The spinless Salpeter equation for two massless quarks in the smeared Cornell potential

In the continuum in three dimensions (ħ = c = 1, r in GeV⁻¹), H = 2|p| + V(r), with V = −0.6 erf(2r)/r + 0.18r. Bound the lowest level E for ℓ = 0, 1 and 2. Gaps are relative to the kinetic energy.

Bounds are rounded outwards (lower ones down, upper ones up). Gaps and other percentages come from the printed numbers.

Two local substitutes for the root give lower bounds. One is Herbst's inequality, which in the sector ℓ is |p| ≥ C/r with C = 2Γ(ℓ/2 + 1)²/Γ(ℓ/2 + ½)². The other uses that the square root is operator monotone: for any φ(r), p² ≥ M = φ′ + (2ℓ + 2)φ/r − φ², so H ≥ V + 2√M if M ≥ 0. From above, the root lies below each tangent (p² + μ²)/(2μ), which gives a Schrödinger operator, and Ritz's method can take it exactly in momentum space. All bounds are proved in interval arithmetic. Brackets show the gap to the best bound on the other side.

For ℓ = 0, where the kinetic energy is about 0.811 (uncertified):
- With C = 2/π, V + 2C/r ≥ 0.6962, with its minimum at r ≈ 1.9, so E ≥ 0.696 (50%).
- φ = 0.99/(2 + r) gives M = 1.98/(r(2 + r)) − 1.9701/(2 + r)² and E ≥ 0.763 (41%), tightest at r ≈ 2.2.
- φ = 0.2/(2 + r) + 0.79r/(4 + r²) gives M = 0.4/(r(2 + r)) + 2.37/(4 + r²) − 0.24/(2 + r)² − 0.316r/((2 + r)(4 + r²)) − 2.2041r²/(4 + r²)² and E ≥ 0.857 (30%), tightest at r ≈ 0.47 and 2.8.
- The best φ solves a Klein–Gordon problem: a validated node count shows p² ≥ max(0.944 − V, 0)²/4, so E ≥ 0.944 (19%).
- The tangent μ = 0.41 adds 0.41 to the level of p²/0.41 + V, at most 0.7831, so E ≤ 1.194 (31%).
- The radial function e^(−0.48r) has ⟨V⟩ ≈ 0.2863 and ⟨p²⟩ = 0.2304, so Jensen's inequality would put its kinetic term below 0.9600. Its momentum density, ∝ p²/(p² + 0.2304)⁴, gives about 0.8149, so E ≤ 1.102 (19%).
- Polynomials of 4, 6 and 8 terms times e^(−0.8r) give E ≤ 1.09959, 1.09917 and 1.09913 (3.3 s).
So 0.944 ≤ E ≤ 1.09913, a gap of 19%. The last Ritz step gained under 0.1% of that.

For ℓ = 1, where the kinetic energy is about 0.979 (uncertified):
- With C = π/2, V + 2C/r ≥ 1.3527, with its minimum at r ≈ 3.8, so E ≥ 1.352 (30%).
- φ = 2.9/(5 + r) gives M = 11.6/(r(5 + r)) − 11.31/(5 + r)² and E ≥ 1.422 (23%), tightest at r ≈ 3.7.
- φ = 0.9/(5 + r) + 0.148r e^(−0.2r) gives M = 0.74e^(−0.2r) − 0.0296r e^(−0.2r) + 3.6/(r(5 + r)) − 0.021904r²e^(−0.4r) − 0.2664r e^(−0.2r)/(5 + r) − 1.71/(5 + r)² and E ≥ 1.537 (11%), tightest at r ≈ 3.9.
- The best φ gives E ≥ 1.598 (4.6%).
- The tangent μ = 0.5 adds 0.5 to the level of p²/0.5 + V, at most 1.2083, so E ≤ 1.709 (11%).
- The radial function r e^(−0.55r) has ⟨V⟩ ≈ 0.6534 and ⟨p²⟩ = 0.3025, so Jensen's inequality would put its kinetic term below 1.1000. Its momentum density, ∝ p⁴/(p² + 0.3025)⁶, gives about 0.9960, so E ≤ 1.650 (5.3%).
- Polynomials of 4, 6 and 8 terms times r e^(−0.6r) give E ≤ 1.64340, 1.64332 and 1.64330 (3.5 s).
So 1.598 ≤ E ≤ 1.64330, a gap of 4.6%. The last Ritz step gained under 0.1% of that.

For ℓ = 2, where the kinetic energy is about 1.14 (uncertified):
- With C = 8/π, V + 2C/r ≥ 1.798, with its minimum at r ≈ 5.0, so E ≥ 1.79 (22%).
- φ = 4.9/(5 + r) gives M = 29.4/(r(5 + r)) − 28.91/(5 + r)² and E ≥ 1.87 (15%), tightest at r ≈ 5.2.
- φ = 0.4/(5 + r) + 4.5r/(25 + r²) gives M = 2.4/(r(5 + r)) + 31.5/(25 + r²) − 0.56/(5 + r)² − 3.6r/((5 + r)(25 + r²)) − 29.25r²/(25 + r²)² and E ≥ 1.943 (8.4%), tightest at r ≈ 5.7.
- The best φ gives E ≥ 2.017 (2.0%).
- The tangent μ = 0.58 adds 0.58 to the level of p²/0.58 + V, at most 1.5124, so E ≤ 2.093 (6.7%).
- The radial function r² e^(−0.62r) has ⟨V⟩ ≈ 0.8921 and ⟨p²⟩ = 0.3844, so Jensen's inequality would put its kinetic term below 1.2400. Its momentum density, ∝ p⁶/(p² + 0.3844)⁸, gives about 1.1548, so E ≤ 2.047 (2.6%).
- Polynomials of 4, 6 and 8 terms times r² e^(−0.6r) give E ≤ 2.03940, 2.03932 and 2.03928 (3.3 s).
So 2.017 ≤ E ≤ 2.03928, a gap of 2.0%. The last Ritz step gained 0.18% of that.

The step from ℓ = 0 to ℓ = 1 is therefore between 0.49 and 0.70 GeV.